Spectral gap of a quantum graph with ten vertices and 15 wires

The wires are AB, AD, AG, BC, BE, BH, CD, CI, DF, EF, EH, FG, FI, GH, IJ of length 1. The Hamiltonian is −d²/dx², with ψ continuous and outgoing slopes that add up to zero at each vertex, so λ₁ = 0. Bound the gap λ₂. Which wire's length matters most?

Bounds are rounded outwards (lower ones down, upper ones up). Percentages and ratios come from the printed bounds.

Cutting IJ disconnects the graph, so rearrangement compares it only with an interval of the same length 15 (Nicaise): λ₂ ≥ π²/225 ≥ 0.0438.

From above, take ψ linear on each wire, with A = −3, B = −3, C = 3, D = 1, E = −3, F = 1, G = −3, H = −4, I = 8, J = 12.

wire | ℓ | ∫ψ′² | ∫ψ | ∫ψ²
AB | 1 | 0 | −3 | 9
AD | 1 | 16 | −1 | 7/3
AG | 1 | 0 | −3 | 9
BC | 1 | 36 | 0 | 3
BE | 1 | 0 | −3 | 9
BH | 1 | 1 | −7/2 | 37/3
CD | 1 | 4 | 2 | 13/3
CI | 1 | 25 | 11/2 | 97/3
DF | 1 | 0 | 1 | 1
EF | 1 | 16 | −1 | 7/3
EH | 1 | 1 | −7/2 | 37/3
FG | 1 | 16 | −1 | 7/3
FI | 1 | 49 | 9/2 | 73/3
GH | 1 | 1 | −7/2 | 37/3
IJ | 1 | 16 | 10 | 304/3
all | 15 | 181 | 1/2 | 712/3

With its mean removed, λ₂ ≤ 181/(712/3 − (1/2)²/15) = 10860/14239 ≤ 0.7627.

On all such functions, ∫ψ′² − 0.75∫ψ² has the diagonal (2.25, 3, 2.25, 2.25, 2.25, 3, 2.25, 2.25, 2.25, 0.75) and the off-diagonals −1.125 for ℓ = 1. Of its pivots 2.25, 2.44, 1.73, 0.450, 0.563, −13.9, 4.71, 3.39, 1.71, 0.0090, one is negative, so these functions' gap exceeds 0.75. The rest of a general ψ vanishes at the vertices, adds its energy without a cross term, and costs at least π². By Cauchy–Schwarz, 1/λ₂ ≤ 1/0.75 + 1/π², so λ₂ ≥ 0.6970. Dividing the wires into equal elements, the same two arguments give:

length | nodes | lower | upper | width/upper | time
1 | 10 | 0.701 | 0.756 | 7.3% | 2 ms
1/2 | 25 | 0.709 | 0.723 | 1.9% | 3 ms
1/4 | 55 | 0.7117 | 0.7150 | 0.46% | 5 ms
1/8 | 115 | 0.71216 | 0.71297 | 0.11% | 10 ms

On a wire of length ℓ, a solution of energy k² is fixed by its end values, which allows an exact count. The number of levels below k² is Σ⌊kℓ/π⌋ plus the number of negative Gaussian pivots of the vertex matrix with diagonal Σ cot kℓ and off-diagonals −1/sin kℓ.

Here every kℓ is below π, so only the pivots count.

k | pivots, A to J | count
0.84398 | 2.67, 2.89, 2.05, 0.511, 0.571, −20.9, 5.47, 3.98, 2.01, 1.1×10⁻⁵ | 1
0.84399 | 2.67, 2.89, 2.05, 0.511, 0.570, −21.0, 5.47, 3.98, 2.01, −2.6×10⁻⁵ | 2

The count alone gives 0.712302 ≤ λ₂ ≤ 0.712320, and its lower bound is 16 times the first one.

Shortening a wire cannot lower λ₂. Here each in turn loses a length of 1/2.

wire | trial ψ at its vertices | new λ₂ ≥ | new λ₂ ≤ | change of midpoint
FI | 1, 8 | 0.87490 | 0.87491 | +23%
BC | −3, 3 | 0.79068 | 0.79069 | +11%
CI | 3, 8 | 0.82359 | 0.82360 | +16%
AD | −3, 1 | 0.73739 | 0.73740 | +3.5%
EF | −3, 1 | 0.75056 | 0.75057 | +5.4%
FG | 1, −3 | 0.75097 | 0.75098 | +5.4%
IJ | 8, 12 | 0.89045 | 0.89046 | +25%
CD | 3, 1 | 0.72896 | 0.72897 | +2.3%
BH | −3, −4 | 0.73819 | 0.73820 | +3.6%
EH | −3, −4 | 0.73769 | 0.73770 | +3.6%
GH | −3, −4 | 0.73765 | 0.73766 | +3.6%
AB | −3, −3 | 0.72259 | 0.72260 | +1.4%
AG | −3, −3 | 0.72423 | 0.72424 | +1.7%
BE | −3, −3 | 0.72507 | 0.72508 | +1.8%
DF | 1, 1 | 0.71336 | 0.71337 | +0.15%

Among these, the largest rise is 25%, for IJ.